Ground-state bootstrap of two coupled Kerr oscillators with one-photon driving

Bosonic modes a and b have, with no cut-off on the number of quanta,
  H = a†²a² + 2a†a − 3(a† + a) + b†²b² − b†b − (a†b + b†a) + 0.25(a†b† + ab).
Bound its lowest eigenvalue E₀ on both sides.

Bounds, including derived ones, are rounded outwards (lower ones down, upper ones up). Widths and growth factors come from the printed numbers, and keep two significant digits.

Means are taken in a ground state, averaged over complex conjugation, so they are real. The equations of motion are
  [a, H] = 2a†a² + 2a + 0.25b† − b − 3
  [b, H] = 2b†b² + 0.25a† − a − b
Stationarity, ⟨[O, H]⟩ = 0, gives
  O = a: 2⟨a†a²⟩ + 2⟨a⟩ − 0.75⟨b⟩ − 3 = 0
  O = b: 2⟨b†b²⟩ − 0.75⟨a⟩ − ⟨b⟩ = 0
  O = a²: 4⟨a†a³⟩ + 6⟨a²⟩ − 2⟨ab⟩ + 0.5⟨b†a⟩ − 6⟨a⟩ = 0
  O = a†b: −2⟨a†b†a²⟩ + 2⟨b†²ab⟩ + 0.25⟨a²⟩ − ⟨a†a⟩ − 3⟨b†a⟩ − 0.25⟨b²⟩ + ⟨b†b⟩ + 3⟨b⟩ = 0
  O = ab: 2⟨a†a²b⟩ + 2⟨b†ab²⟩ − ⟨a²⟩ + 0.25⟨a†a⟩ + ⟨ab⟩ − ⟨b²⟩ + 0.25⟨b†b⟩ − 3⟨b⟩ + 0.25 = 0
No operator lowers the ground energy, so ⟨O†[H, O]⟩ ≥ 0:
  O = a: −2⟨a†²a²⟩ − 2⟨a†a⟩ − 0.25⟨ab⟩ + ⟨b†a⟩ + 3⟨a⟩ ≥ 0
  O = a†: 2⟨a†²a²⟩ + 6⟨a†a⟩ + 0.25⟨ab⟩ − ⟨b†a⟩ − 3⟨a⟩ + 2 ≥ 0
  O = b: −2⟨b†²b²⟩ − 0.25⟨ab⟩ + ⟨b†a⟩ + ⟨b†b⟩ ≥ 0
  O = b†: 2⟨b†²b²⟩ + 0.25⟨ab⟩ − ⟨b†a⟩ + 3⟨b†b⟩ − 1 ≥ 0
  O = a†a: −0.25⟨ab⟩ + ⟨b†a⟩ + 3⟨a⟩ ≥ 0
  O = a†b: 2⟨a†²b†a²b⟩ − 2⟨a†b†²ab²⟩ − 0.25⟨a†a²b⟩ + ⟨a†b†a²⟩ + 7⟨a†b†ab⟩ + 0.25⟨b†ab²⟩ − ⟨b†²ab⟩ − 2⟨b†²b²⟩ − 3⟨b†ab⟩ − 0.5⟨ab⟩ + ⟨b†a⟩ + 3⟨b†b⟩ ≥ 0

For a short certificate, H equals −5.63 + v†Gv, where the positive pivots of G's Gaussian elimination show that it is a sum of squares:
  v = (b†b, a†a, b, a, b†, a†, 1), G = [1, 0, 0.222, −0.16, −0.222, 0.16, −1.32; 0, 1, −0.196, 0.611, 0.196, −0.611, −1.07; 0.222, −0.196, 0.492, −0.869, 0, 0.063, 0.307; −0.16, 0.611, −0.869, 2.66, 0.187, 0, −2.43; −0.222, 0.196, 0, 0.187, 0.148, −0.131, −0.085; 0.16, −0.611, 0.063, 0, −0.131, 0.48, 0.041; −1.32, −1.07, 0.307, −2.43, −0.085, 0.041, 5.002], pivots ≈ 1.0, 1.0, 0.40, 1.0, 0.0065, 0.0044, 0.027
So E₀ ≥ −5.63.

By themselves, squares O†O with O above degree 2 add nothing, since their leading terms can't cancel. They count in the rows that impose both ⟨O†O⟩ ≥ 0 and ⟨O†[H, O]⟩ ≥ 0. The table has the least and greatest ⟨H⟩ that the constraints allow, for all O up to a degree, from exactly checked semidefinite duals. The width between them is relative to 0.777, the best upper bound's gain over the best coherent state, whose energy is about −4.524.

constraints | free moments | lower | upper | width | seconds
squares only | 37 | −5.313 | none | — | 0.05
both, degree 2 | 51 | −5.313 | −4.444 | 1.1 | 0.2
both, degree 3 | 120 | −5.300607 | −5.300550 | 7.3×10⁻⁵ | 2
both, degree 4 | 228 | −5.300594754 | −5.300594753 | 1.3×10⁻⁹ | 29

A trial state with 30 oscillator states a mode gives E₀ ≤ −5.300594753. With constraints left out at degree 3, each bound's distance from the opposite end of the best interval, [−5.300594754, −5.300594753], grows by the factor in brackets:

restriction | lower | upper
O above degree 2 only annihilates | −5.3069 (×510) | −5.183 (×2600)
O above degree 2 has at most one creation operator | −5.3047 (×340) | −5.281 (×440)
no O above degree 2 mixes modes | −5.3027 (×170) | −5.286 (×330)
⟨O†[H, O]⟩ ≥ 0 only to degree 2, stationarity kept | −5.3020 (×110) | −5.2918 (×200)
⟨O†O⟩ only to degree 2 | −5.3054 (×390) | −5.277 (×530)

With ⟨H⟩ at most the trial state's energy, the constraints bound other means, beside uncertified values.

mean of | certified at degree 3 | an optimum with squares only
a†a | [1.03589, 1.03591] | 1.04
b†b | [1.25481, 1.25486] | 1.28
a†²a² | [0.74949, 0.74951] | 0.75
a† + a | [1.95937, 1.95939] | 1.96
a†² + a² | [1.51013, 1.51016] | 1.50
a†b + b†a | [2.01873, 2.01881] | 2.02
a†b† + ab | [1.40696, 1.40705] | 1.38
a†b†ab | [1.14627, 1.14632] | 1.17

The best coherent state, rounded to a = 1 and b = 0.9, gives E₀ ≤ −4.503. The ratio ⟨a†²a²⟩/⟨a†a⟩² is in [0.6984, 0.6985], so the number distribution is narrower than Poisson's. The variance of a + a† is in [0.7427, 0.7429], below the vacuum's 1. The covariance of a†a and b†b is negative, in [−0.15366, −0.15352].